Frustrating spins 1/2 on an 8-site fragment of the face-centred cubic lattice

All 8 sites have spin s = 1/2. H = Σ J Sᵢ·Sⱼ over 10 bonds:
J = 2 on 4–6, 4–7, 5–7
J = 1 on 1–5, 2–6, 3–5, 5–8
J = x on 1–3, 3–8, 6–7
As x rises from 0, bound the first point x* at which the ground state's total spin changes.

Bounds are rounded outwards (lower ones down, upper ones up), and the intercepts and slopes of the states' lines are rounded up. Percentages come from the printed bounds.

Write H = A + xB. For x ≤ 0, Lieb–Mattis applies to the sublattices {1,3,6,7,8} and {2,4,5}, of spins 5×1/2 = 5/2 and 3×1/2 = 3/2, so S = 1. Let E be the lowest energy with S = 1, and F that of the other 4 sectors. Certified diagonalization (<0.1 s) gives, at x = 0:
S | multiplets | energy ≥ | slope ⟨B⟩ ≤
0 | 14 | −3.762 | −0.804
1 | 28 | −4.185 | 0.705
2 | 20 | −3.746 | 0.684
3 | 7 | −1.253 | 0.675
4 | 1 | 2.499 | 0.751

Split B into solvable pieces, with S(…) summing spins:
  S₃·S(1,8) ≥ −(1/2)×(1 + 1) = −1
  S₆·S₇ ≥ −(1/2)×(1/2 + 1) = −0.75
So B ≥ −1 − 0.75 = −1.75. By Weyl, F ≥ −3.762 − 1.75x while E's state at x = 0 gives E ≤ −4.184 + 0.705x, so x* ≥ 0.422/2.455 ≥ 0.171.

E and F are concave, so they lie above their chords and below their states' lines ⟨A⟩ + x⟨B⟩. The spin holds while one of E's lines is under F's chords, and has changed once one of F's lines is under E's chords. A coarse scan first finds the spin changed at x = 0.5, so start there.
x = 0.5: E ≥ −3.851 with line −3.421 − 0.857x, and F ≥ −4.168 (S = 0) with line −3.757 − 0.821x.
  −4.184 + 0.705x minus F's chord is −0.422 at 0 and 0.3365 at 0.5, so x* ≥ 0.5×0.422/0.7585 ≥ 0.2781.
  −3.757 − 0.821x minus E's chord is 0.428 at 0 and −0.3165 at 0.5, so x* ≤ 0.5×0.428/0.7445 ≤ 0.2875.
x = 0.285: E ≥ −3.9851 with line −4.1835 + 0.6966x, and F ≥ −3.9921 (S = 0) with line −3.7602 − 0.8133x.
  −4.1835 + 0.6966x minus F's chord is −0.4215 at 0 and 0.007131 at 0.285, so x* ≥ 0.285×0.4215/0.428631 ≥ 0.2802.
  −3.7602 − 0.8133x minus E's chord is 0.4248 at 0 and −0.0068905 at 0.285, so x* ≤ 0.285×0.4248/0.4316905 ≤ 0.2805.

So 0.2802 ≤ x* ≤ 0.2805. The width is 0.11% of the lower end, and Weyl's bound reached 61% of that end. To first order in x, S = 0 would cross at (−3.762 + 4.185)/(0.705 + 0.804) ≈ 0.280. Classical spins start to cant near 0.333. Further diagonalization finds a ground state with S = 0 at x = 0.282, 0.5, 1, 1.5, 2, 3, 5 and 10.